Free energy of the spin-½ XXZ model on the bilayer honeycomb lattice at T = 10

The infinite bilayer honeycomb lattice has sites A, B, C and D in each cell (x,y). The bonds are A–B, A–C, A–C(−1,0), A–C(0,−1), B–D, B–D(−1,0), B–D(0,−1), C–D and their translates, where a bare letter means cell 0. Each site has Pauli matrices X, Y, Z, and H is the sum of −XᵢXⱼ − YᵢYⱼ − 4 ZᵢZⱼ over bonds. Bound f = −T ln tr e^(−H/T) per site.

Bounds are rounded outwards (lower ones down, upper ones up). Gaps and their scale Δ come from the printed numbers, and Δ is rounded up.

Cover the lattice with copies of a tile of N sites. The product of their Gibbs states gives Nf ≤ −T ln tr e^(−H_tile/T) + ⟨cut bonds⟩ (Gibbs–Bogoliubov). For a lower bound, put bonds related by H's symmetries in one class, and divide each coupling in the tile by the share of its class that the tiles keep. H is then the mean of that tiling's symmetric images, and as f is concave in H, Nf is at least the scaled tile's free energy.

The tile 1 = A, 2 = B, 3 = C, 4 = D has these levels, with Sᶻ = ΣZᵢ/2.
Sᶻ = 0: on ↑↑↓↓, ↑↓↑↓, ↑↓↓↑, ↓↑↑↓, ↓↑↓↑, ↓↓↑↑, [0, 0, −2, −2, 0, 0; 0, 0, −2, −2, 0, 0; −2, −2, 16, 0, −2, −2; −2, −2, 0, 16, −2, −2; 0, 0, −2, −2, 0, 0; 0, 0, −2, −2, 0, 0] gives 8 − 4√6, 0 (×3), 16, 8 + 4√6
Sᶻ = ±1: on ↑↑↑↓, ↑↑↓↑, ↑↓↑↑, ↓↑↑↑, [0, −2, −2, 0; −2, 0, 0, −2; −2, 0, 0, −2; 0, −2, −2, 0] gives −4, 0 (×2), 4
Sᶻ = ±2: −16
The trace is 2e^(8/5) + 2e^(2/5) + e^(0.18) + 7 + 2e^(−2/5) + e^(−8/5) + e^(−1.78) ≈ 22.798, and the cut bonds average zero, so f ≤ −7.8166. Scaling 1–3, 2–4 by 3 makes the trace 2e^(16/5) + e^(1.64) + e^(8/5) + 2e^(4/5) + 2e^(2/5) + … ≈ 69.47, so f ≥ −10.6023.

These are the bounds from the most compact tiles found, with times that leave out that search.
N | bonds kept | f ≥ | f ≤ | time
4 | 4 of 8 | −10.6023 | −7.8166 | 0.03 s
8 | 10 of 16 | −9.8686 | −8.0519 | 0.07 s
12 | 18 of 24 | −9.4551 | −8.3019 | 3 s

Now order the sites by y, then x, then letter. Give each a shield, a few earlier sites, and let h be its bonds to earlier sites. By strong subadditivity, f is at least the mean over sites of ⟨h⟩ − T[S(site and shield) − S(shield)]. Each term alone is at least −T ln λmax(R), where R is e^(−h/T) traced over the site.
A has the earlier neighbours C(−1,0), C(0,−1), and R has eigenvalues 2.000, 2.063, 2.699 (×2). Its shield then grows by D(−1,0), D(0,−1), C(1,−1).
B has the earlier neighbours A, D(−1,0), D(0,−1), and R has eigenvalues 2.176 (×4), 2.273 (×2), 3.655 (×2). Its shield then grows by D(1,−1), C(1,−1).
C has the earlier neighbour A, and R = 2.176. Its shield then grows by B, C(1,−1), D(1,−1), C(−1,0).
D has the earlier neighbours C, B, and R has eigenvalues 2.000, 2.063, 2.699 (×2). Its shield then grows by D(1,−1), C(1,−1), D(−1,0).
So −(5/2) ln(2.699 × 3.655 × 2.176 × 2.699) gives f ≥ −10.15. The Markov entropy decomposition instead minimizes that mean over density matrices that agree wherever their images under H's symmetries overlap, with shields grown to k sites. Its gap to the best tiling's f ≤ −8.3019 is given relative to Δ = 2.06, the most that the best lower bound lets f lie below −T ln 2.
k | unknown averages | f ≥ | gap/Δ | time
1 | 16 | −9.8662 | 76% | 0.3 s
2 | 16 | −9.4130 | 54% | 0.2 s
3 | 55 | −9.2053 | 44% | 0.4 s
4 | 161 | −9.0873 | 38% | 0.9 s
5 | 604 | −8.9892 | 33% | 8 s

These are some uncertified averages in the density matrices that attain those bounds.
average | k = 1 | k = 2 | k = 5
⟨XX⟩ on A, B | 0.016 | 0.040 | 0.036
⟨ZZ⟩ on A, B | 0.658 | 0.613 | 0.615
⟨XX⟩ on A, C | 0.018 | 0.025 | 0.034
⟨ZZ⟩ on A, C | 0.658 | 0.629 | 0.578
⟨ZZ⟩ on C(−1,0), C(0,−1) | 0.993 | 0.983 | 0.476
⟨ZZ⟩ on A, D(−1,0) | 0.993 | 0.601 | 0.500

With translations as the only lattice symmetry, k = 4 gives −9.0990. For comparison, the high-temperature series −T ln 2 − 18T⁻¹ + 8T⁻² − (169/2)T⁻³ is no bound. It is set beside the bounds on f here.
T | k = 4 ≥ | tiles ≤ | series
40 | −28.176 | −28.060 | −28.172
20 | −14.791 | −14.531 | −14.754
10 | −9.088 | −8.301 | −8.736
5 | −8.024 | −6.372 | −7.422
5/2 | −8.001 | −6.144 | −13.061